Γ₈⊗t₂ Jahn–Teller model with anharmonicity: third level of a sector

An electronic quartet is coupled to three degenerate vibrations aᵢ through Hermitian 4×4 matrices with ΓᵢΓₖ + ΓₖΓᵢ = 2δᵢₖ. Their number of quanta, N = Σaᵢ†aᵢ, has no cut-off, and in units of one quantum
H = N + 0.25N(N − 1) + 0.4ΣᵢΓᵢ(aᵢ + aᵢ†).
Enclose the third-lowest eigenvalue E among the states that H connects to a state of one quantum that ΣΓᵢaᵢ annihilates.

Bounds are rounded outwards (lower ones down, upper ones up). Gaps and percentage errors come from the printed numbers.

With A = ΣΓᵢaᵢ, anticommutation gives AA† + A†A = 2N + 3. So repeated A† generates a chain from N = 1, along which A†A takes the values 0, 5, 2, 7, 4, …. In this chain d(n) = ⟨n|H|n⟩ and β(n) = ⟨n−1|H|n⟩², counting sites from 0.
d(2j) = (2j+1) + 0.25(2j+1)(2j) = j² + 2.5j + 1, β(2j) = 0.16(2j).
d(2j+1) = (2j+2) + 0.25(2j+2)(2j+1) = j² + 3.5j + 2.5, β(2j+1) = 0.16(2j+5).
Thus d = 1, 2.5, 4.5, 7, 10, 13.5, 17.5, 22, … and β = 0, 0.8, 0.32, 1.12, 0.64, 1.44, 0.96, 1.76, ….

For any weight q > 0, a link can lower the energy by at most qψ(n)² + (β/q)ψ(n−1)², by a completed square. So H ≥ diag R, with R(n) = d(n) − q(n) − β(n+1)/q(n+1) and q(0) = 0. For the tail, q(2j) = 1.25(2j) and q(2j+1) = 0.32(2j+5) give
R(2j) = j² + 2.5j + 1 − 1.25(2j) − 0.5 = j² + 0.5,
R(2j+1) = j² + 3.5j + 2.5 − 0.32(2j+5) − 0.128 = j² + 2.86j + 0.772.
Beyond site 5, R(n) ≥ R(6) = 9.5 ≥ x = 4.278, so there the pivots of H − x, eliminated inwards by p(n) = d(n) − x − β(n+1)/p(n+1), are at least q(n). From q(6) = 7.5, rounding down:
p(5): 9.222 − 0.96/7.5 → 9.094
p(4): 5.722 − 1.44/9.094 → 5.563
p(3): 2.722 − 0.64/5.563 → 2.606
p(2): 0.222 − 1.12/2.606 → −0.208
p(1): −1.778 + 0.32/0.208 → −0.24
p(0): −3.278 + 0.8/0.24 → 0.055
With two negative pivots, Sylvester's law of inertia allows at most two levels below x, so E ≥ 4.278.

Cutting the chain after site 5 can only raise each level (Ritz). At x = 4.28, rounding up:
p(5): 9.22 → 9.22
p(4): 5.72 − 1.44/9.22 → 5.564
p(3): 2.72 − 0.64/5.564 → 2.605
p(2): 0.22 − 1.12/2.605 → −0.209
p(1): −1.78 + 0.32/0.209 → −0.248
p(0): −3.28 + 0.8/0.248 → −0.054
Three are negative, so E < 4.28.

Likewise, with more digits and enough sites to converge, for levels 1 to 4:
level | uncoupled | lower | upper
1 | 1 | 0.5670 | 0.5671
2 | 2.5 | 2.7436 | 2.7437
3 | 4.5 | 4.2787 | 4.2788
4 | 7 | 7.1815 | 7.1816
Levels 2 and 3 stay at least 1.53 apart.

Levels 2 to 4 have the mean spacing D ≈ 2.22. Each row is a separate certificate, whose pivots keep more digits than the worked ones.
last site kept | lower (pivots) | upper (chain cut there) | gap/D | time
2 | 4.21 | 4.67 | 0.21 | 3 ms
3 | 4.277 | 4.293 | 0.0072 | 3 ms
4 | 4.2778 | 4.2792 | 6.3e-4 | 4 ms
5 | 4.2787562 | 4.2787620 | 2.6e-6 | 5 ms
6 | 4.27875863 | 4.27875877 | 6.3e-8 | 5 ms
7 | 4.2787587396 | 4.2787587399 | 1.4e-10 | 4 ms

The uncertified eigenvector's largest weights are 76% on site 2, 13% on site 3 and 10% on site 1, with ⟨N⟩ ≈ 3.01. Second-order perturbation theory about site 2 gives 4.5 + 0.32/2 − 1.12/2.5 ≈ 4.212, which is too low by 3.0% of D.